Seven s and d bosons between the U(5) and O(6) limits: the lowest L = 4 level

In the interacting boson model of a nucleus, seven bosons occupy one s and five d states. With n_d the number of d bosons, d̃_m = (−1)^m d_(−m) and T_k = [d† × d̃] coupled to rank k,
H = 25 n_d − Q·Q + n_d², Q = d†s + s†d̃,
in units of the quadrupole strength. Bound E, the lowest energy with angular momentum L = 4.

After allowing for any numerical error, bounds are rounded outwards (lower ones down, upper ones up), and gaps come from the printed numbers. In the pair matrices, diagonal elements are rounded down, and the others away from zero.

Q is a generator of O(6), and Q·Q = σ(σ + 4) − τ(τ + 3) in the labels of O(6) and O(5). So at L = 4, H = f − σ(σ + 4), with f = 25 n_d + n_d² + τ(τ + 3), and E is at least the sum of the parts' minima. This L allows τ = 2, 3, 4, 5, 6, … with n_d = τ, τ + 2, …, and f is least at n_d = 2, τ = 2. With σ ≤ 7, E ≥ 64 − 77 ≥ −13.00. The two parts both conserve τ, and together are tridiagonal in n_d, since σ(σ + 4) = 7·11 − P†P with P = d̃·d̃ − s². At τ = 2 the diagonal is (7, 73, 163) and the off-diagonal −(√360, √264), with no eigenvalue below 1.82. Next, τ = 3 has none below 33.72, τ = 4 none below 71.29 and τ = 5 none below 114.41, nor do the remaining τ. So E ≥ 1.82, which is sharp up to rounding, as these matrices are all of H.

H is also a sum over 21 pairs, once one-body terms are shared among 6 partners. On the pair states (s², d²) of spin 0, (sd, d²) of spin 2 and d² of spin 4, the pair Hamiltonian, rounded so that its lowest eigenvalues can only fall, is [−1.6667, −4.4722; −4.4722, 10.3333], [1.3333, 0; 0, 10.3333] and 10.3333, with lowest eigenvalues ≥ −3.1501, 1.3333 and 10.3333. So E ≥ 21·(−3.1501) ≥ −66.16. Fixing ⟨L·L⟩ = 20 gives −25.87.

Squares of one-body operators can't be negative, so they can be subtracted from H first, as can any multiple of L·L − 20, which vanishes in this sector. The best choice, rounded, is O₁†·O₁ + 1.19 (L·L − 20), with O₁ = −0.3 d†s + 1.3 s†d̃. The pair matrices become [−0.6834, −2.7281; −2.7281, 22.8033], [−0.86, 0; 0, 15.6633] and −0.9967, with lowest eigenvalues ≥ −0.9962, −0.86 and −0.9967. So E ≥ 21·(−0.9967) ≥ −20.94. Unrounded, the bound is −20.67. Reoptimized, it falls to −25.87 without the squares of rank 2, while any other one kind can be left out to these digits.

The lowest L = 4 states of the three symmetry limits, and diagonalization (48 states), give upper bounds. The relaxations' moments are uncertified.
source | bound on E | ⟨n_d⟩ | ⟨n_d²⟩ | ⟨Q·Q⟩
U(5) vibrator | ≤ 7.01 | 2.00 | 4.00 | 47.00
O(6) γ-soft rotor | ≤ 26.29 | 3.25 | 12.04 | 67.00
SU(3) rotor | ≤ 80.45 | 4.56 | 22.35 | 56.01
diagonalization | ≤ 1.83 | 2.14 | 4.85 | 56.56
with squares (30 ms) | ≥ −20.67 | 0.94 | 5.46 | 49.75
pairs and L·L (20 ms) | ≥ −25.87 | 1.03 | 7.22 | 58.89
So 1.82 ≤ E ≤ 1.83, with the lower bound from the tridiagonal matrices. Relative to the quadrupole energy 56.56, the gaps are 26% for the separate Casimirs, 49% for pairs with ⟨L·L⟩ fixed and 40% with squares. Those last two fix only the mean of L·L, and mixing 2/21 of the true L = 14 level into the L = 0 one meets that at the energy (2/21)·217.00 + (19/21)·(−44.08) ≈ −19.22, which no positivity condition could exclude.

Two lower bounds and the upper bound, for even L up to 8:
L | tridiagonal | with squares | E ≤
0 | −44.09 | −44.16 | −44.08
2 | −24.23 | −37.28 | −24.22
4 | 1.82 | −20.67 | 1.83
6 | 33.72 | 5.43 | 33.73
8 | 71.29 | 41.42 | 71.30
E(2) − E(0) lies between 19.85 and 19.87, and the ratio [E(4) − E(0)]/[E(2) − E(0)] between 2.31 and 2.32, which excludes a harmonic vibrator's 2 and a rigid rotor's 10/3.